Raising a lower bound with dressed operators: one C–N π bond and one C–O π bond of the anion [N-]=C=C=O with its N–C2–C3 angle at 180°

The anion C₂NO⁻ (SMILES [N-]=C=C=O, with its heavy atoms numbered from the left), with its N–C2–C3 angle set to 180°. Bond lengths in Å: N–C2 1.22; C3–O 1.24. We keep 4 electrons in 4 localized RHF/6-31G orbitals, and freeze the other 24. Filled in the mean field: 1 = π(C3–O), 2 = π(N–C2). Empty: 3 = π*(C3–O), 4 = π*(N–C2).

Let a_p and b_p remove an up and a down electron from orbital p, and E_pq = a_p†a_q + b_p†b_q. Then H = Σ h_pq E_pq + ½ Σ (pq|rs) (E_pq E_rs − δ_qr E_ps) is defined by these rounded integrals, with h_pq = h_qp and (pq|rs) = (qp|rs) = (rs|pq). Any others are set to zero. That can drop small repulsion integrals, apart from their mean field, which we add to h. With that and the rounding, this H is only a model of the active space. Energies are in millihartree.
h11 = −1317, h22 = −1145, h33 = −910, h44 = −716, h12 = −68, h13 = 26, h14 = −21, h23 = −39, h24 = 93, h34 = 118
(11|11) = 594, (11|22) = 217, (11|33) = 481, (11|44) = 196, (22|22) = 466, (22|33) = 307, (22|44) = 481, (33|33) = 548, (33|44) = 265, (44|44) = 579
(12|12) = 11, (13|13) = 131, (14|14) = 13, (23|23) = 40, (24|24) = 138, (34|34) = 13
(11|12) = 21, (11|13) = −116, (11|14) = 51, (11|23) = 52, (11|24) = −35, (11|34) = −22, (22|12) = −14, (22|13) = 53, (22|14) = −25, (22|23) = −50, (22|24) = −19, (22|34) = 32, (33|12) = 37, (33|13) = 25, (33|14) = 27, (33|23) = 62, (33|24) = −66, (44|12) = −29, (44|13) = 41, (44|14) = −42, (44|23) = −61, (44|24) = 69, (44|34) = 21
(12|13) = 14, (12|14) = 5, (12|23) = 17, (12|24) = −19, (13|14) = −23, (13|23) = 11, (13|24) = −13, (13|34) = 17, (14|23) = 9, (14|24) = −21, (14|34) = −2, (23|34) = −13, (24|34) = −27

E₀ is the lowest energy of this finite-basis H for N↑ = 2 up and N↓ = 2 down electrons. Write u_p = a_p†a_p and d_p = b_p†b_p for the occupations. ⟨H⟩ is linear in the moments, the expectation values of normal-ordered products, which make up the reduced density matrices (RDMs). As H is real, we can take the state to be real, so that a product and its adjoint have the same moment. We also average every state over exchanging up and down, so that ⟨d1⟩ = ⟨u1⟩ and so on. Minimizing ⟨H⟩ over all values of the moments that meet a chosen set of necessary conditions is a semidefinite program, and gives a lower bound (the variational 2-RDM method, or bootstrap).

The N-representability conditions that we impose are:
- Sum rules: ⟨(N↑ − 2)X⟩ = ⟨(N↓ − 2)X⟩ = 0, where X is 1, a_p†a_q or b_p†b_q.
- The square O†O has ⟨O†O⟩ ≥ 0 for every real combination O of the operators in a chosen basis, so that their moment matrix ⟨A†B⟩ is positive semidefinite. It has a block for each way of changing N↑ and N↓, up to exchanging them: a†a (with b†b and 1), a†b, aa, ba, a†a†, a†b†, a and a†. Complete blocks give the P (pair), Q (hole pair) and G (particle–hole) conditions.

For a cubic operator O, the three-body terms cancel in the anticommutator {O†, O} = O†O + OO†, which we take as its square. So ⟨{O†, O}⟩ ≥ 0 is one more condition on the same moments (Erdahl). Cubic operators in the basis get blocks of their own, with entries ⟨{A†, B}⟩. The blocks are a†aa (with b†ba) and b†aa, which if complete give the T2 condition, and aaa and baa, which give T1.

This H is small enough to diagonalize, so we do that first. To make a trial state, we take the main kets of the exact lowest state, and optimize and round their amplitudes. This trial state, which we don't normalize, gives an upper bound. In its kets, pq creates the singlet pair a_p†b_q† + a_q†b_p†, and pp creates a_p†b_p†.
ψ = 500|11 22⟩ − 85|11 44⟩ − 73|22 33⟩ + 25|22 34⟩ + 23|13 22⟩ − 21|12 44⟩ + 18|11 24⟩ − 15|14 22⟩ − 13|14 23⟩ + 13|33 44⟩ − 12|11 33⟩ + 11|11 34⟩ − 10|22 44⟩ − 7|11 23⟩ − 5|13 44⟩ + 4|12 33⟩ − 4|24 33⟩ + 3|23 44⟩
Its energy is U ≈ −3067.830, and its correlation energy, counted from its first ket, is 50. The orbitals hold 1.94, 1.93, 0.06 and 0.08 electrons, each rounded separately. By the gap we mean U minus the lower bound, and by a gain or loss a rise or fall of the lower bound. We also use E₀ to judge our progress and decide when to stop.

We start with every linear and quadratic operator in the basis. The bound is then −3069.893.

The solver's cost grows with the size of the moment matrix, so here we add dressed operators: fixed combinations of up to 6 terms, each of which takes only one row. To find candidates, we take the matrix that each cubic block would have if it were complete, as 1 − θ times its value at the minimizer plus θ times its value in ψ. We search it for small submatrices with a negative eigenvalue, and round the lowest eigenvectors of the most promising. There are three ways to use each: imposing only its own square, adding it to the basis as one operator, so that it can mix with the others in its block, and adding each of its terms separately. Each way includes the one before. At each step we try each candidate as one operator, and keep the one that gains most. Afterwards we compare the three ways for the winner and a random sample of the others. Choices are made before rounding, and ties or very near ties are broken arbitrarily. Gains, losses and computed bounds follow from the rounded gaps, so a very small gain or loss shows as zero. Moments, matrix entries, weights and other diagnostics are each rounded from unrounded values, so they can disagree in the last digits, or show as zero when small. Numbers are computed in floating point unless they are called proved. Proved bounds are rounded outwards, and the windows between them come from the printed numbers, as do percentages. By the minimizer we mean the optimal moments, taken near their analytic centre if they aren't unique.

The dual solution is a certificate: it writes ⟨H⟩ as the bound plus nonnegative terms, such as weighted squares. A term's slack is its value in ψ, so the slacks add up to the gap and show where the bound, or ψ, falls short. In a tight certificate, an operator's square can therefore have a large weight only if the operator nearly annihilates ψ. A certificate's split into squares isn't unique, so squares that we quote in different places can come from different splits. If a square averages to −v at the minimizer, forcing it up to zero should raise the bound by about kv²/2, where k is its stiffness. A new operator often gains more than that, since it allows other squares too. One extra solve gives the stiffness of every square: 1/k = gᵀ(∇²Φ)⁻¹g, where g is the gradient of that average with respect to the independent moments, and Φ = −μ Σ log det is the interior-point solver's barrier, summed over the blocks and scalar inequalities, at the central path's point with μ = gap/200.

Step 1. The gap is 2.063. We try 14 candidates, and show 6.
Terms with most slack, taking at most one from each block: the square of u4 + d4 + 0.91 u2 − 1.99 + … with weight 154 has 0.39; the square of b4a2 + b2a4 + 0.57 b3a2 + 0.57 b2a3 + … with weight 97 has 0.31; the square of a2†b4† + a4†b2† + 0.74 a2†b2† + 0.7 a1†b1† + … with weight 21 has 0.20.
The minimizer has ⟨u2d3⟩ = 0.0226 (0.0257 in ψ) and ⟨u3⟩ = 0.0293 (0.0276 in ψ). For A = b2a3a1, B = b3a2a1, C = b1a4a1 and D = b1a2a1,
⟨{A†, A}⟩ = 1 − ⟨u1⟩ − ⟨u2⟩ − ⟨u3⟩ + ⟨u1u3⟩ + ⟨u1d2⟩ + ⟨u2d3⟩ = 0.0023
⟨{A†, B}⟩ = ⟨a2†b3†b2a3⟩ = 0.0009, ⟨{B†, B}⟩ = 1 − ⟨u1⟩ − ⟨u2⟩ − ⟨u3⟩ + ⟨u1u2⟩ + ⟨u1d3⟩ + ⟨u2d3⟩ = 0.0027
⟨{A†, C}⟩ = ⟨a1†b4†b3a2⟩ = −0.0120, ⟨{B†, C}⟩ = ⟨a1†b4†b2a3⟩ = −0.0087, ⟨{C†, C}⟩ = 1 − 2⟨u1⟩ − ⟨u4⟩ + ⟨u1u4⟩ + ⟨u1d1⟩ + ⟨u1d4⟩ = 0.045
⟨{A†, D}⟩ = ⟨a1†b2†b3a2⟩ = 0.001, ⟨{B†, D}⟩ = −⟨a1†a3⟩ + ⟨d1a1†a3⟩ + ⟨d2a1†a3⟩ = 0.045, ⟨{C†, D}⟩ = −⟨a2†a4⟩ + ⟨u1a2†a4⟩ + ⟨d1a2†a4⟩ = 0.022, ⟨{D†, D}⟩ = 1 − 2⟨u1⟩ − ⟨u2⟩ + ⟨u1u2⟩ + ⟨u1d1⟩ + ⟨u1d2⟩ = 0.94
So O = A + 0.9B + 0.4C − 0.06D has ⟨{O†, O}⟩ = −0.0052, against 0.0021 in ψ.
θ | O | ⟨{O†, O}⟩ | in ψ | k | kv²/2 | gain from its square | as one operator | as separate terms
0 | b2†a2a1 − 0.7 b1†a3a1 − 0.6 b4†a4a3 + 0.5 b2†a4a1 − 0.5 b4†a4a2 | −0.0062 | 0.0018 | 30000 | 0.58 | 0.464 | 0.464 | 0.488
0 | b2a3a1 + 0.9 b3a2a1 + 0.4 b1a4a1 − 0.06 b1a2a1 | −0.0052 | 0.0021 | 30000 | 0.41 | 0.309 | 0.309 | 0.348
0.7 | b3a4a2 − 0.3 b3a2a1 + 0.3 b4a4a2 − 0.2 b3a3a2 + 0.1 b4a4a1 + 0.08 b1a2a1 | −0.0033 | 0.00004 | 65000 | 0.35 | 0.326 | 0.326 | 0.502
0 | b2a4a3 + 0.7 b1a4a2 − 0.6 b4a2a1 + 0.5 b4a3a1 + 0.5 b2a3a2 | −0.0062 | 0.0018 | 30000 | 0.58 | 0.464 | 0.464 | 0.488
0 | b3a2a1 + b2a3a1 + 0.5 b1a4a1 + 0.5 b3a4a2 − 0.2 b3a3a2 | −0.0066 | 0.0024 | 18000 | 0.39 | 0.317 | 0.317 | 0.329
0 | b2a3a1 + 0.9 b3a2a1 + 0.4 b1a4a1 − 0.2 b4a4a1 − 0.2 b3a3a2 | −0.0053 | 0.0019 | 29000 | 0.41 | 0.328 | 0.328 | 0.351
We keep b2†a2a1 − 0.7 b1†a3a1 − 0.6 b4†a4a3 + 0.5 b2†a4a1 − 0.5 b4†a4a2.

Step 2. The gap is 1.599. We try 12 candidates, and show 5.
The off-diagonal moments that lower the minimizer's energy most, relative to ψ, are ⟨a2†b2†b3a3⟩ = −0.042 (−0.023 in ψ; coefficient 80 in ⟨H⟩, counting every term with this moment), ⟨a1†b1†b3a3⟩ = −0.146 (−0.141 in ψ; coefficient 262 in ⟨H⟩) and ⟨d2a2†a3⟩ = −0.007 (−0.012 in ψ; coefficient −200 in ⟨H⟩).
The minimizer has ⟨u3d3⟩ = 0.0240 (0.0213 in ψ) and ⟨u3d4⟩ = 0.0068 (0.0042 in ψ). For A = b3†a4a3, B = b1†a3a2 and C = b1†a4a3,
⟨{A†, A}⟩ = ⟨u3⟩ + ⟨u3u4⟩ − ⟨u3d3⟩ − ⟨u3d4⟩ = 0.0028
⟨{A†, B}⟩ = ⟨a1†b4†b2a3⟩ = −0.0080, ⟨{B†, B}⟩ = ⟨u1⟩ − ⟨u1d2⟩ − ⟨u1d3⟩ + ⟨u2u3⟩ = 0.048
⟨{A†, C}⟩ = ⟨a1†a3⟩ − ⟨d3a1†a3⟩ − ⟨d4a1†a3⟩ = 0.046, ⟨{B†, C}⟩ = ⟨d1a2†a4⟩ − ⟨u3a2†a4⟩ = 0.025, ⟨{C†, C}⟩ = ⟨u1⟩ − ⟨u1d3⟩ − ⟨u1d4⟩ + ⟨u3u4⟩ = 0.94
So O = A + 0.2B − 0.05C has ⟨{O†, O}⟩ = −0.0012, against 0.00054 in ψ.
θ | O | ⟨{O†, O}⟩ | in ψ | k | kv²/2 | gain from its square | as one operator | as separate terms
0 | b2†b3a2 + 0.3 b2†b3a1 + 0.3 b2†b4a2 + 0.2 b2†b4a1 + 0.14 b2†b1a4 + 0.13 b4†b3a2 | −0.00092 | 0.0023 | 32000 | 0.014 | 0.015 | 0.015 | 0.021
0 | b3†a4a3 − 0.6 b2†a4a2 + 0.6 b3†a3a1 + 0.3 b1†a3a2 − 0.2 b4†a3a2 − 0.1 b1†a4a3 | −0.0043 | 0.0010 | 20000 | 0.18 | 0.158 | 0.158 | 0.306
0.7 | b3†a3a1 + 0.4 b3†a4a3 + 0.3 b4†a3a1 + 0.2 b3†a4a1 − 0.1 b4†a3a2 − 0.08 b1†a4a3 | −0.0025 | 0.00011 | 48000 | 0.15 | 0.145 | 0.161 | 0.352
0 | b3†a4a3 + 0.2 b1†a3a2 − 0.05 b1†a4a3 | −0.0012 | 0.00054 | 150000 | 0.11 | 0.099 | 0.102 | 0.165
0 | b3a2a1 + 0.6 b2a3a1 + 0.3 b1a4a1 − 0.06 b1a2a1 | −0.0026 | 0.0010 | 49000 | 0.17 | 0.143 | 0.143 | 0.150
We keep b3†a3a1 + 0.4 b3†a4a3 + 0.3 b4†a3a1 + 0.2 b3†a4a1 − 0.1 b4†a3a2 − 0.08 b1†a4a3. To see why b3†a3a1 and b1†a4a3 go together, note that (b3†a3a1)†|22 34⟩ = (b1†a4a3)†|11 22⟩. These kets have amplitudes 25 and 500 in ψ, so they cancel in the adjoint of b3†a3a1 − 0.05 b1†a4a3. Its square averages to 0.0020 in ψ, against 0.0043 for b3†a3a1 alone.

Step 3. The gap is 1.438. We try 13 candidates, and show 5.
Slack in each block or other part of the certificate, leaving out any that rounds to zero: a†a 0.49, a†b 0.14, aa 0.05, ba 0.33, a†a† 0.04, a†b† 0.21, b†aa 0.18.
θ | O | ⟨{O†, O}⟩ | in ψ | k | kv²/2 | gain from its square | as one operator | as separate terms
0.7 | b2†a2a1 + 0.9 b2†a4a2 + 0.4 b1†a3a1 + 0.4 b3†a4a2 + 0.4 b4†a3a1 + 0.3 b4†a3a2 | −0.0042 | 0.00038 | 13000 | 0.11 | 0.117 | 0.124 | 0.318
0 | b4†a4a3 − 0.9 b2†a2a1 − 0.8 b1†a4a2 + 0.8 b3†a4a3 − 0.5 b2†a4a1 | −0.0051 | 0.0018 | 12000 | 0.16 | 0.143 | 0.264 | 0.331
0.7 | b2a4a3 − 0.9 b2a3a1 − 0.4 b3a3a1 − 0.4 b1a4a2 − 0.4 b4a4a2 + 0.3 b4a4a1 | −0.0042 | 0.00038 | 13000 | 0.11 | 0.117 | 0.117 | 0.193
0.7 | b2a4a3 − 0.7 b2a3a1 − 0.4 b1a4a2 + 0.2 b4a4a1 | −0.0020 | 0.00010 | 26000 | 0.052 | 0.055 | 0.055 | 0.075
0 | b4a2a1 − 0.9 b2a4a3 + 0.8 b3a2a1 + 0.8 b1a3a1 − 0.5 b2a3a2 | −0.0051 | 0.0018 | 12000 | 0.16 | 0.143 | 0.143 | 0.156
We keep b4†a4a3 − 0.9 b2†a2a1 − 0.8 b1†a4a2 + 0.8 b3†a4a3 − 0.5 b2†a4a1. Since b1†a4a2 puts an electron into the nearly full π(C3–O), and its adjoint puts an electron into the nearly full π(N–C2), both nearly annihilate ψ, and its square averages to only 0.0039 there.

Step 4. The gap is 1.174. We try 12 candidates, and show 5.
Off the diagonal, the energy is lowered most by ⟨a2†b2†b3a3⟩ = −0.035 (−0.023 in ψ; coefficient 80 in ⟨H⟩), ⟨a1†b1†b3a3⟩ = −0.1439 (−0.1406 in ψ; coefficient 262 in ⟨H⟩) and ⟨d2a2†a3⟩ = −0.008 (−0.012 in ψ; coefficient −200 in ⟨H⟩).
The minimizer has ⟨a1†b1†b2a2⟩ = 0.0095 (0.0085 in ψ; coefficient 22 in ⟨H⟩). For A = b2†a3a1, B = b1†a4a2, C = b2†a4a1 and D = b4†a2a1,
⟨{A†, A}⟩ = ⟨u2⟩ + ⟨u1u3⟩ − ⟨u1d2⟩ − ⟨u2d3⟩ = 0.0045
⟨{A†, B}⟩ = 0, ⟨{B†, B}⟩ = ⟨u1⟩ − ⟨u1d2⟩ − ⟨u1d4⟩ + ⟨u2u4⟩ = 0.0036
⟨{A†, C}⟩ = ⟨u1a3†a4⟩ − ⟨d2a3†a4⟩ = 0.0062, ⟨{B†, C}⟩ = −⟨a1†b1†b2a2⟩ = −0.0095, ⟨{C†, C}⟩ = ⟨u2⟩ + ⟨u1u4⟩ − ⟨u1d2⟩ − ⟨u2d4⟩ = 0.0507
⟨{A†, D}⟩ = −⟨a2†b2†b4a3⟩ = −0.0145, ⟨{B†, D}⟩ = ⟨a1†b1†b4a4⟩ = −0.0172, ⟨{C†, D}⟩ = −⟨a2†b2†b4a4⟩ = 0.163, ⟨{D†, D}⟩ = ⟨u4⟩ + ⟨u1u2⟩ − ⟨u1d4⟩ − ⟨u2d4⟩ = 0.93
So O = A − 0.9B − 0.6C + 0.1D has ⟨{O†, O}⟩ = −0.0021, against 0.00056 in ψ.
θ | O | ⟨{O†, O}⟩ | in ψ | k | kv²/2 | gain from its square | as one operator | as separate terms
0 | b2†b4a2 + 0.3 b2†b1a2 + 0.16 a1†a3a2 + 0.05 a4†a2a1 − 0.04 d2a2 + 0.02 b2†b4a4 | −0.00022 | 0.00044 | 43000 | 0.001 | 0.001 | 0.001 | 0.001
0 | b3†a4a2 + 0.8 b2†a2a1 + 0.6 b2†a4a2 + 0.6 b4†a4a2 − 0.4 b3†a4a1 + 0.4 b4†a3a2 | −0.0038 | 0.0016 | 16000 | 0.12 | 0.119 | 0.152 | 0.307
0.7 | b2†a4a2 + 0.7 b2†a2a1 + 0.2 b4†a3a2 + 0.1 b1†a4a1 − 0.1 b1†a3a2 | −0.0014 | 0.00006 | 32000 | 0.031 | 0.034 | 0.044 | 0.154
0 | b2†a3a1 − 0.9 b1†a4a2 − 0.6 b2†a4a1 + 0.1 b4†a2a1 | −0.0021 | 0.00056 | 46000 | 0.10 | 0.075 | 0.144 | 0.268
0.7 | b2a3a1 − 0.7 b2a4a3 − 0.2 b4a4a1 + 0.14 b1a4a1 | −0.0016 | 0.00007 | 32000 | 0.041 | 0.041 | 0.041 | 0.053
We keep b3†a4a2 + 0.8 b2†a2a1 + 0.6 b2†a4a2 + 0.6 b4†a4a2 − 0.4 b3†a4a1 + 0.4 b4†a3a2. Since b3†a4a2 takes an electron from the nearly empty π*(N–C2), and its adjoint takes an electron from the nearly empty π*(C3–O), both nearly annihilate ψ, and its square averages to only 0.0035 there.

Step 5. The gap is 1.022. We try 10 candidates, and show 5.
Terms with most slack: the square of u4 + d4 + 0.9 u2 − 1.98 + … with weight 139 has 0.22; the square of b2†a2a1 − 0.84 b4†a4a3 − 0.63 b3†a4a3 + 0.51 b1†a4a2 + … with weight 99 has 0.13; the square of b4a2 + b2a4 + 0.32 b3a2 + 0.32 b2a3 + … with weight 93 has 0.10.
θ | O | ⟨{O†, O}⟩ | in ψ | k | kv²/2 | gain from its square | as one operator | as separate terms
0.7 | b4†a4a1 − 0.6 b3†a4a2 + 0.4 b4†a4a3 + 0.3 b2†a3a1 − 0.25 b2†a4a1 + 0.07 b1†a4a3 | −0.0012 | 0.00010 | 110000 | 0.079 | 0.092 | 0.192 | 0.384
0 | b3†a4a2 + 0.7 b4†a4a2 + 0.5 b3†a3a2 − 0.5 b4†a4a1 − 0.4 b3†a4a1 | −0.0013 | 0.00093 | 62000 | 0.052 | 0.058 | 0.148 | 0.305
0 | b4a3a2 + 0.7 b3a3a1 − 0.7 b1a4a2 + 0.5 b4a2a1 − 0.4 b2a3a2 + 0.1 b1a2a1 | −0.0021 | 0.0010 | 35000 | 0.077 | 0.088 | 0.088 | 0.103
0.7 | b4a3a2 + 0.6 b3a3a1 + 0.4 b4a2a1 − 0.3 b2a4a2 − 0.25 b2a3a2 + 0.07 b1a2a1 | −0.0012 | 0.00010 | 110000 | 0.079 | 0.092 | 0.092 | 0.096
0 | b1a3a2 − 0.8 b4a3a2 + 0.7 b2a4a2 − 0.6 b3a3a1 + 0.4 b2a3a2 | −0.0014 | 0.00065 | 31000 | 0.030 | 0.028 | 0.028 | 0.033
We keep b4†a4a1 − 0.6 b3†a4a2 + 0.4 b4†a4a3 + 0.3 b2†a3a1 − 0.25 b2†a4a1 + 0.07 b1†a4a3. Note that (b4†a4a1)†|22 34⟩ = −(b1†a4a3)†|11 22⟩. These kets have amplitudes 25 and 500 in ψ, so they cancel in the adjoint of b4†a4a1 + 0.05 b1†a4a3. Its square averages to 0.0018 in ψ, against 0.0040 for b4†a4a1 alone.

Step 6. The gap is 0.830. We try 10 candidates, and show 5.
The minimizer has ⟨u3d4⟩ = 0.0049 (0.0042 in ψ) and ⟨u3d3⟩ = 0.0225 (0.0213 in ψ). For A = b4†a4a3, B = b3†a4a3, C = b3†a4a2 and D = b2†a4a1,
⟨{A†, A}⟩ = ⟨u4⟩ + ⟨u3u4⟩ − ⟨u3d4⟩ − ⟨u4d4⟩ = 0.0031
⟨{A†, B}⟩ = ⟨a3†a4⟩ − ⟨d3a3†a4⟩ − ⟨d4a3†a4⟩ = −0.00226, ⟨{B†, B}⟩ = ⟨u3⟩ + ⟨u3u4⟩ − ⟨u3d3⟩ − ⟨u3d4⟩ = 0.0035
⟨{A†, C}⟩ = −⟨a2†b4†b3a3⟩ = 0.00069, ⟨{B†, C}⟩ = ⟨u4a2†a3⟩ − ⟨d3a2†a3⟩ = 0.00172, ⟨{C†, C}⟩ = ⟨u3⟩ + ⟨u2u4⟩ − ⟨u2d3⟩ − ⟨u3d4⟩ = 0.0031
⟨{A†, D}⟩ = −⟨a1†b4†b2a3⟩ = 0.0068, ⟨{B†, D}⟩ = −⟨a1†b3†b2a3⟩ = 0.0012, ⟨{C†, D}⟩ = −⟨a1†b3†b2a2⟩ = −0.0017, ⟨{D†, D}⟩ = ⟨u2⟩ + ⟨u1u4⟩ − ⟨u1d2⟩ − ⟨u2d4⟩ = 0.053
So O = A + 0.9B − 0.7C − 0.2D has ⟨{O†, O}⟩ = −0.0013, against 0.0010 in ψ.
θ | O | ⟨{O†, O}⟩ | in ψ | k | kv²/2 | gain from its square | as one operator | as separate terms
0 | b3†a4a3 + 0.5 b4†a4a3 − 0.4 b4†a4a1 − 0.3 b3†a4a2 + 0.1 b1†a3a2 − 0.06 b1†a4a3 | −0.0012 | 0.00036 | 97000 | 0.070 | 0.065 | 0.204 | 0.411
0 | b4†a4a3 + 0.9 b3†a4a3 − 0.7 b3†a4a2 − 0.2 b2†a4a1 | −0.0013 | 0.0010 | 55000 | 0.046 | 0.048 | 0.087 | 0.231
0.7 | b2†a4a2 − 0.5 b4†a4a3 + 0.2 b4†a4a1 − 0.16 b1†a3a2 − 0.1 b1†a2a1 − 0.025 b4†a2a1 | −0.00026 | 0.000041 | 180000 | 0.006 | 0.007 | 0.024 | 0.178
0 | b3†a4a3 + b4†a4a3 − 0.6 b3†a4a2 − 0.2 b2†a4a1 + 0.1 b1†a3a2 | −0.0017 | 0.00076 | 43000 | 0.062 | 0.059 | 0.110 | 0.276
0 | b1a3a1 − b1a4a3 + 0.9 b1a4a2 − 0.8 b2a4a3 − 0.7 b3a3a1 | −0.0029 | 0.00029 | 15000 | 0.063 | 0.067 | 0.067 | 0.073
We keep b3†a4a3 + 0.5 b4†a4a3 − 0.4 b4†a4a1 − 0.3 b3†a4a2 + 0.1 b1†a3a2 − 0.06 b1†a4a3. Note that (b3†a4a3)†|13 22⟩ = (b1†a4a3)†|11 22⟩. These kets have amplitudes 23 and 500 in ψ, so they cancel in the adjoint of b3†a4a3 − 0.046 b1†a4a3. Its square averages to 0.0015 in ψ, against 0.0035 for b3†a4a3 alone.

Step 7. The gap is 0.626. We try 12 candidates, and show 6.
The minimizer has ⟨a1†b4†b3a2⟩ = −0.0121 (−0.0094 in ψ; coefficient 0 in ⟨H⟩) and ⟨u3⟩ = 0.0287 (0.0276 in ψ). For A = b2a3a1, B = b1a4a1, C = b1a4a2 and D = b4a4a3,
⟨{A†, A}⟩ = 1 − ⟨u1⟩ − ⟨u2⟩ − ⟨u3⟩ + ⟨u1u3⟩ + ⟨u1d2⟩ + ⟨u2d3⟩ = 0.00357
⟨{A†, B}⟩ = ⟨a1†b4†b3a2⟩ = −0.01205, ⟨{B†, B}⟩ = 1 − 2⟨u1⟩ − ⟨u4⟩ + ⟨u1u4⟩ + ⟨u1d1⟩ + ⟨u1d4⟩ = 0.0514
⟨{A†, C}⟩ = 0, ⟨{B†, C}⟩ = −⟨a1†a2⟩ + ⟨d1a1†a2⟩ + ⟨u4a1†a2⟩ = 0.0079, ⟨{C†, C}⟩ = 1 − ⟨u1⟩ − ⟨u2⟩ − ⟨u4⟩ + ⟨u1d2⟩ + ⟨u1d4⟩ + ⟨u2u4⟩ = 0.0044
⟨{A†, D}⟩ = −⟨a1†b2†b4a4⟩ = −0.0402, ⟨{B†, D}⟩ = ⟨a1†b1†b4a3⟩ = 0.047, ⟨{C†, D}⟩ = ⟨a1†b2†b3a4⟩ = −0.033, ⟨{D†, D}⟩ = 1 − ⟨u3⟩ − 2⟨u4⟩ + ⟨u3u4⟩ + ⟨u3d4⟩ + ⟨u4d4⟩ = 0.93
So O = A + 0.3B − 0.3C + 0.02D has ⟨{O†, O}⟩ = −0.00034, against 0.00064 in ψ.
θ | O | ⟨{O†, O}⟩ | in ψ | k | kv²/2 | gain from its square | as one operator | as separate terms
0 | b2†a4a2 − 0.25 b1†a3a2 − 0.2 b1†a3a1 + 0.05 b4†a3a2 − 0.02 b4†a2a1 | −0.00049 | 0.00022 | 310000 | 0.037 | 0.034 | 0.065 | 0.196
0.7 | b2†a4a2 − 0.3 b4†a4a3 − 0.16 b1†a3a2 − 0.1 b1†a2a1 − 0.023 b4†a2a1 | −0.00029 | 0.000061 | 370000 | 0.016 | 0.015 | 0.038 | 0.170
0 | b4†a3a1 + 0.6 b4†a4a2 + 0.3 b1†a3a1 + 0.3 b2†a3a2 + 0.3 b4†a3a2 | −0.00078 | 0.00017 | 150000 | 0.046 | 0.044 | 0.062 | 0.191
0 | b2a3a1 + 0.25 b1a4a1 − 0.2 b1a4a2 − 0.05 b4a4a1 + 0.02 b4a4a3 | −0.00049 | 0.00022 | 310000 | 0.037 | 0.034 | 0.034 | 0.043
0 | b2a3a1 + 0.3 b1a4a1 − 0.3 b1a4a2 + 0.02 b4a4a3 | −0.00034 | 0.00064 | 170000 | 0.010 | 0.009 | 0.009 | 0.021
0.7 | b2a3a1 + 0.2 b4a2a1 + 0.16 b1a4a1 + 0.1 b1a4a3 − 0.03 b4a4a1 + 0.025 b4a4a3 | −0.00032 | 0.000051 | 460000 | 0.024 | 0.023 | 0.023 | 0.032
We keep b2†a4a2 − 0.25 b1†a3a2 − 0.2 b1†a3a1 + 0.05 b4†a3a2 − 0.02 b4†a2a1.

Step 8. The gap is 0.561. We try 8 candidates, and show 4.
Terms with most slack: the square of u4 + d4 + 0.89 u2 − 1.96 + … with weight 116 has 0.17; the square of b4†a4a3 − 0.83 b1†a4a2 + 0.82 b3†a4a2 + 0.78 b3†a4a3 + … with weight 29 has 0.07; the square of b3a3 − 0.71 b4a2 − 0.71 b2a4 − 0.38 b4a4 + … with weight 124 has 0.05.
The minimizer has ⟨u3d4⟩ = 0.0046 (0.0042 in ψ) and ⟨u2d3⟩ = 0.0264 (0.0257 in ψ). For A = b3†a4a2, B = b4†a3a1, C = b3†a4a1 and D = b1†a4a3,
⟨{A†, A}⟩ = ⟨u3⟩ + ⟨u2u4⟩ − ⟨u2d3⟩ − ⟨u3d4⟩ = 0.00328
⟨{A†, B}⟩ = 0, ⟨{B†, B}⟩ = ⟨u4⟩ + ⟨u1u3⟩ − ⟨u1d4⟩ − ⟨u3d4⟩ = 0.0027
⟨{A†, C}⟩ = ⟨u4a1†a2⟩ − ⟨d3a1†a2⟩ = 0.01001, ⟨{B†, C}⟩ = −⟨a3†b3†b4a4⟩ = −0.00644, ⟨{C†, C}⟩ = ⟨u3⟩ + ⟨u1u4⟩ − ⟨u1d3⟩ − ⟨u3d4⟩ = 0.0502
⟨{A†, D}⟩ = −⟨a1†b2†b3a3⟩ = 0.0068, ⟨{B†, D}⟩ = ⟨a1†b1†b4a4⟩ = −0.0173, ⟨{C†, D}⟩ = −⟨a1†b1†b3a3⟩ = 0.143, ⟨{D†, D}⟩ = ⟨u1⟩ − ⟨u1d3⟩ − ⟨u1d4⟩ + ⟨u3u4⟩ = 0.93
So O = A − 0.6B − 0.4C + 0.04D has ⟨{O†, O}⟩ = −0.00053, against 0.00045 in ψ.
θ | O | ⟨{O†, O}⟩ | in ψ | k | kv²/2 | gain from its square | as one operator | as separate terms
0 | b3†a4a2 + 0.7 b1†a2a1 − 0.6 b2†a4a2 + 0.4 b3†a3a1 − 0.4 b3†a4a1 + 0.3 b4†a4a2 | −0.0013 | 0.00022 | 64000 | 0.054 | 0.047 | 0.077 | 0.225
0 | b3†a4a2 − 0.6 b4†a3a1 − 0.4 b3†a4a1 + 0.04 b1†a4a3 | −0.00053 | 0.00045 | 200000 | 0.028 | 0.024 | 0.128 | 0.228
0 | b3a3a1 − 0.7 b1a4a3 − 0.5 b2a3a1 + 0.4 b3a4a2 + 0.3 b3a3a2 | −0.00084 | 0.00010 | 82000 | 0.029 | 0.029 | 0.029 | 0.035
0 | b3a3a1 − 0.6 b4a4a2 + 0.4 b3a3a2 − 0.04 b1a2a1 | −0.00051 | 0.00045 | 200000 | 0.026 | 0.024 | 0.024 | 0.024
We keep b3†a4a2 − 0.6 b4†a3a1 − 0.4 b3†a4a1 + 0.04 b1†a4a3.

Step 9. The gap is 0.433. We try 10 candidates, and show 5.
θ | O | ⟨{O†, O}⟩ | in ψ | k | kv²/2 | gain from its square | as one operator | as separate terms
0.7 | b1†a2a1 + 0.5 b1†a4a1 + 0.4 b2†a2a1 − 0.4 b3†a4a2 − 0.2 b1†a4a2 + 0.06 b3†a2a1 | −0.00054 | 0.000028 | 210000 | 0.031 | 0.029 | 0.048 | 0.191
0 | b1†a3a1 + 0.9 b2†a2a1 + 0.4 b1†a4a2 + 0.3 b1†a3a2 + 0.2 b4†a3a2 | −0.00058 | 0.00042 | 55000 | 0.009 | 0.009 | 0.031 | 0.120
0 | b1a4a3 + 0.4 b1a3a2 + 0.3 b2a3a1 − 0.1 b3a3a2 + 0.04 b3a4a3 | −0.00049 | 0.00017 | 140000 | 0.017 | 0.018 | 0.018 | 0.018
0.7 | b1a4a3 + 0.5 b1a3a2 + 0.4 b3a3a1 + 0.4 b2a4a3 + 0.2 b1a3a1 + 0.06 b3a4a3 | −0.00054 | 0.000028 | 210000 | 0.031 | 0.029 | 0.029 | 0.033
0 | b1a4a2 − 0.9 b2a4a3 + 0.4 b1a3a1 − 0.3 b1a4a1 − 0.2 b4a4a1 | −0.00058 | 0.00042 | 55000 | 0.009 | 0.009 | 0.009 | 0.013
We keep b1†a2a1 + 0.5 b1†a4a1 + 0.4 b2†a2a1 − 0.4 b3†a4a2 − 0.2 b1†a4a2 + 0.06 b3†a2a1. Note that b1†a2a1|13 22⟩ = −b3†a2a1|11 22⟩. These kets have amplitudes 23 and 500 in ψ, so they cancel in b1†a2a1 + 0.046 b3†a2a1. Its square averages to 0.0021 in ψ, against 0.0042 for b1†a2a1 alone.

Step 10. The gap is 0.385. We try 12 candidates, and show 5.
Terms with most slack: the square of u4 + d4 + 0.87 u2 − 1.92 + … with weight 54 has 0.10; the square of b4†a4a3 + 0.76 b3†a4a3 + 0.59 b4†a4a1 − 0.52 b2†a2a1 + … with weight 115 has 0.06; the square of a2†b2† − 0.33 a1†b1† + 0.19 a4†b4† + 0.17 a1†b3† + … with weight 302 has 0.05.
The minimizer has ⟨u1d4⟩ = 0.0331 (0.0324 in ψ). For A = b1†a4a2, B = b1†a3a1, C = b2†a4a1 and D = b3†a2a1,
⟨{A†, A}⟩ = ⟨u1⟩ − ⟨u1d2⟩ − ⟨u1d4⟩ + ⟨u2u4⟩ = 0.00352
⟨{A†, B}⟩ = ⟨a1†a3†a4a2⟩ = −0.00209, ⟨{B†, B}⟩ = ⟨u1⟩ + ⟨u1u3⟩ − ⟨u1d1⟩ − ⟨u1d3⟩ = 0.0045
⟨{A†, C}⟩ = −⟨a1†b1†b2a2⟩ = −0.0084, ⟨{B†, C}⟩ = −⟨a1†b4†b3a2⟩ = 0.0104, ⟨{C†, C}⟩ = ⟨u2⟩ + ⟨u1u4⟩ − ⟨u1d2⟩ − ⟨u2d4⟩ = 0.052
⟨{A†, D}⟩ = ⟨a1†b1†b4a3⟩ = 0.0456, ⟨{B†, D}⟩ = −⟨a1†b2†b3a3⟩ = 0.0091, ⟨{C†, D}⟩ = −⟨a2†b2†b4a3⟩ = −0.017, ⟨{D†, D}⟩ = ⟨u3⟩ + ⟨u1u2⟩ − ⟨u1d3⟩ − ⟨u2d3⟩ = 0.933
So O = A + 0.4B + 0.06C − 0.05D has ⟨{O†, O}⟩ = −0.00024, against 0.00011 in ψ.
θ | O | ⟨{O†, O}⟩ | in ψ | k | kv²/2 | gain from its square | as one operator | as separate terms
0 | b1†a4a2 + 0.4 b1†a3a1 + 0.06 b2†a4a1 − 0.05 b3†a2a1 | −0.00024 | 0.00011 | 350000 | 0.010 | 0.008 | 0.040 | 0.084
0 | b2†a3a1 − 0.7 b1†a4a2 − 0.5 b2†a4a1 − 0.2 b1†a3a1 + 0.1 b4†a2a1 | −0.00042 | 0.00019 | 150000 | 0.013 | 0.014 | 0.062 | 0.163
0 | b1a3a1 + 0.4 b1a4a2 − 0.06 b2a3a2 + 0.05 b3a4a3 | −0.00023 | 0.00011 | 350000 | 0.009 | 0.008 | 0.008 | 0.009
0.7 | b4a3a1 + 0.5 b4a3a2 − 0.32 b4a4a1 + 0.1 b3a3a2 − 0.08 b2a2a1 + 0.05 b1a2a1 | −0.00043 | 0.000045 | 150000 | 0.014 | 0.012 | 0.012 | 0.014
0 | b2a4a2 − 0.7 b1a3a1 + 0.5 b2a3a2 − 0.2 b1a4a2 − 0.1 b4a4a3 | −0.00042 | 0.00019 | 150000 | 0.013 | 0.014 | 0.014 | 0.017
We keep b2†a3a1 − 0.7 b1†a4a2 − 0.5 b2†a4a1 − 0.2 b1†a3a1 + 0.1 b4†a2a1. Note that b2†a4a1|11 44⟩ = −b4†a2a1|11 22⟩. These kets have amplitudes −85 and 500 in ψ, so they cancel in b2†a4a1 − 0.17 b4†a2a1. Its square averages to 0.023 in ψ, against 0.052 for b2†a4a1 alone.

Step 11. The gap is 0.323. We try 10 candidates, and show 6.
The minimizer has ⟨a1†b2†b1a2⟩ = 0.0022 (0.0017 in ψ; coefficient 22 in ⟨H⟩) and ⟨u2d4⟩ = 0.0078 (0.0071 in ψ). For A = b1†a4a1, B = b2†a4a2 and C = b3†a4a3,
⟨{A†, A}⟩ = ⟨u1⟩ + ⟨u1u4⟩ − ⟨u1d1⟩ − ⟨u1d4⟩ = 0.00377
⟨{A†, B}⟩ = −⟨a1†b2†b1a2⟩ = −0.00217, ⟨{B†, B}⟩ = ⟨u2⟩ + ⟨u2u4⟩ − ⟨u2d2⟩ − ⟨u2d4⟩ = 0.00336
⟨{A†, C}⟩ = −⟨a1†b3†b1a3⟩ = −0.00183, ⟨{B†, C}⟩ = −⟨a2†b3†b2a3⟩ = −0.00163, ⟨{C†, C}⟩ = ⟨u3⟩ + ⟨u3u4⟩ − ⟨u3d3⟩ − ⟨u3d4⟩ = 0.00373
So O = A + B + 0.9C has ⟨{O†, O}⟩ = −0.00042, against 0.000035 in ψ.
θ | O | ⟨{O†, O}⟩ | in ψ | k | kv²/2 | gain from its square | as one operator | as separate terms
0 | b1†a3a1 + 0.8 b2†a3a2 − 0.15 b2†a4a1 + 0.1 b3†a3a2 + 0.04 b1†a4a3 − 0.04 b2†a4a3 | −0.00042 | 0.00011 | 71000 | 0.006 | 0.005 | 0.027 | 0.176
0 | b1†a4a1 + b2†a4a2 + 0.9 b3†a4a3 | −0.00042 | 0.000035 | 60000 | 0.005 | 0.005 | 0.030 | 0.063
0 | b2†a4a2 + 0.9 b1†a4a1 + 0.7 b3†a4a3 − 0.3 b2†a3a2 − 0.2 b1†a3a1 | −0.00051 | 0.00013 | 57000 | 0.007 | 0.007 | 0.027 | 0.138
0 | b1a4a2 − 0.8 b2a4a1 + 0.15 b2a3a2 − 0.1 b3a4a1 − 0.04 b1a2a1 + 0.04 b2a2a1 | −0.00042 | 0.00011 | 71000 | 0.006 | 0.005 | 0.005 | 0.007
0 | b1a4a2 − 0.9 b2a4a1 + 0.15 b2a3a2 − 0.04 b1a2a1 + 0.04 b2a2a1 | −0.00037 | 0.00018 | 56000 | 0.004 | 0.003 | 0.003 | 0.004
0 | b2a3a1 − 0.9 b1a3a2 − 0.7 b3a2a1 + 0.3 b2a4a1 − 0.2 b1a4a2 | −0.00051 | 0.00013 | 57000 | 0.007 | 0.007 | 0.007 | 0.007
We keep b1†a4a1 + b2†a4a2 + 0.9 b3†a4a3.

Step 12. The gap is 0.293. We try 10 candidates, and show 6.
θ | O | ⟨{O†, O}⟩ | in ψ | k | kv²/2 | gain from its square | as one operator | as separate terms
0 | b2†a2a1 + 0.4 b1†a3a1 + 0.16 b4†a3a2 + 0.14 b1†a3a2 − 0.1 b2†a4a2 + 0.03 b4†a2a1 | −0.00018 | 0.000020 | 470000 | 0.008 | 0.007 | 0.025 | 0.106
0 | b2†a2a1 + 0.5 b2†a4a2 + 0.2 b1†a3a1 + 0.2 b4†a3a2 + 0.02 b4†a2a1 | −0.00011 | 0.000018 | 460000 | 0.003 | 0.004 | 0.026 | 0.106
0.7 | b2†a2a1 + 0.35 b1†a3a1 + 0.17 b4†a3a2 + 0.1 b1†a3a2 + 0.1 b2†a4a2 + 0.025 b4†a2a1 | −0.00017 | 0.000010 | 540000 | 0.008 | 0.007 | 0.026 | 0.106
0 | b2a4a3 − 0.4 b1a4a2 + 0.16 b4a4a1 + 0.14 b1a4a1 + 0.1 b2a3a1 + 0.03 b4a4a3 | −0.00018 | 0.000020 | 470000 | 0.008 | 0.007 | 0.007 | 0.008
0.7 | b2a4a3 − 0.35 b1a4a2 + 0.17 b4a4a1 − 0.1 b2a3a1 + 0.1 b1a4a1 + 0.025 b4a4a3 | −0.00017 | 0.000010 | 540000 | 0.008 | 0.007 | 0.007 | 0.008
0 | b2a4a1 + 0.7 b3a3a1 − 0.5 b2a4a3 − 0.26 b1a4a1 + 0.16 b3a3a2 | −0.000092 | 0.00044 | 170000 | 0.001 | 0.001 | 0.001 | 0.001
We keep b2†a2a1 + 0.5 b2†a4a2 + 0.2 b1†a3a1 + 0.2 b4†a3a2 + 0.02 b4†a2a1.

Step 13. The gap is 0.267. We try 8 candidates, and show 4.
Terms with most slack: the square of a2†b2† − 0.45 a1†b2† − 0.45 a2†b1† + 0.33 a2†b4† + … with weight 148 has 0.05; the square of b3†a4a3 + 0.79 b2†a3a1 + 0.67 b4†a4a3 − 0.56 b1†a4a2 + … with weight 109 has 0.05.
θ | O | ⟨{O†, O}⟩ | in ψ | k | kv²/2 | gain from its square | as one operator | as separate terms
0 | b4†a3a1 + 0.88 b4†a4a1 − 0.4 b4†a4a3 + 0.05 b1†a4a3 − 0.03 b2†a4a3 | −0.00015 | 0.00018 | 210000 | 0.002 | 0.003 | 0.025 | 0.136
0 | b3†a4a3 − 0.6 b4†a4a1 + 0.5 b4†a4a3 + 0.16 b1†a3a2 − 0.06 b1†a4a3 | −0.00027 | 0.00010 | 880000 | 0.032 | 0.023 | 0.078 | 0.159
0 | b4†a3a1 + 0.6 b4†a4a2 + 0.25 b4†a3a2 + 0.2 b4†a4a3 | −0.00010 | 0.00010 | 1300000 | 0.007 | 0.006 | 0.025 | 0.120
0 | b4a4a2 − 0.8 b4a3a2 + 0.2 b4a2a1 − 0.07 b4a4a1 − 0.05 b1a2a1 + 0.03 b2a2a1 | −0.00022 | 0.00016 | 290000 | 0.007 | 0.007 | 0.007 | 0.008
We keep b3†a4a3 − 0.6 b4†a4a1 + 0.5 b4†a4a3 + 0.16 b1†a3a2 − 0.06 b1†a4a3.

Step 14. The gap is 0.189. We try 12 candidates, and show 4.
Terms with most slack: the square of a2†b2† − 0.72 a1†b2† − 0.72 a2†b1† + 0.57 a2†b4† + … with weight 74 has 0.051; the square of b3†a4a3 + 0.69 b2†a3a1 + 0.64 b4†a4a3 − 0.6 b1†a2a1 + … with weight 91 has 0.026; the square of a2†a4 + b2†b4 − 0.89 a1†a3 − 0.91 + … with weight 46 has 0.017.
θ | O | ⟨{O†, O}⟩ | in ψ | k | kv²/2 | gain from its square | as one operator | as separate terms
0 | b4†a3a1 + 0.6 b4†a4a1 − 0.4 b3†a3a1 + 0.13 b4†a3a2 + 0.06 b1†a4a3 − 0.03 b2†a4a3 | −0.00031 | 0.000079 | 210000 | 0.010 | 0.011 | 0.046 | 0.122
0 | b4†a3a1 + 0.7 b4†a4a1 + 0.1 b4†a3a2 + 0.05 b1†a4a3 − 0.03 b2†a4a3 | −0.00022 | 0.00016 | 270000 | 0.007 | 0.007 | 0.037 | 0.093
0.7 | b4†a3a1 − 0.45 b2†a2a1 + 0.14 b3†a4a1 + 0.07 b2†a3a1 − 0.03 b2†a4a3 | −0.000075 | 0.0000039 | 670000 | 0.002 | 0.002 | 0.045 | 0.103
0 | b4a4a2 − 0.7 b4a3a2 − 0.1 b4a4a1 − 0.05 b1a2a1 + 0.03 b2a2a1 | −0.00022 | 0.00016 | 270000 | 0.007 | 0.007 | 0.007 | 0.007
We keep b4†a3a1 + 0.6 b4†a4a1 − 0.4 b3†a3a1 + 0.13 b4†a3a2 + 0.06 b1†a4a3 − 0.03 b2†a4a3.

With 14 dressed operators, the bound is −3067.973 and the gap is 0.143. We stop here, because our limited search finds no candidate that gains much, though a wider one might. The operators' squares alone would leave a gap of 0.894, and their separate terms (22 operators) would leave 0.047.
For comparison, a greedy search with up to 14 plain operators, which also adds many operators at once and prunes them, picks these, with the gap after each: b1a2a1, b2a2a1, b4a2a1, b1a3a1, b2a3a1, b3a3a1, b4a3a1, b1a4a1, b2a4a1, b2a3a2, b2a4a2, b1a4a3, b3a4a3 and b4a4a3 → 0.479.

Completing every cubic block would leave a gap of 0.029.

The sum-of-squares certificate for the conditions that we chose, rounded to rational numbers and verified in exact arithmetic, proves E₀ ≥ −3067.974. These are some of its main squares:
weight | operator | slack
522 | a1†b1† − 0.21 a1†b3† − 0.21 a3†b1† + 0.16 a2†b2† + … | 0.004
420 | b4a4 + 0.28 b4a3 + 0.28 b3a4 + 0.16 b3a3 + … | 0.007
195 | b3a3 − 0.33 b4a2 − 0.33 b2a4 + 0.23 b4a3 + … | 0.005
179 | a2†b2† + 0.17 a4†b4† + 0.16 a1†b3† + 0.16 a3†b1† + … | 0.009
83 | a1†a3 − 0.65 b2†b4 + 0.63 b1†b3 − 0.27 a2†a4 + … | 0.008
53 | a2†a4 − 0.75 b1†b3 + 0.44 d4 + 0.4 a2†a3 + … | 0.006

With the trial state, we have proved −3067.974 ≤ E₀ ≤ −3067.829, a window of 0.145, or 0.29% of ψ's correlation energy. Our earlier diagonalization gave E₀ ≈ −3067.859, so the lower bound is off by 0.115 and the upper by 0.030.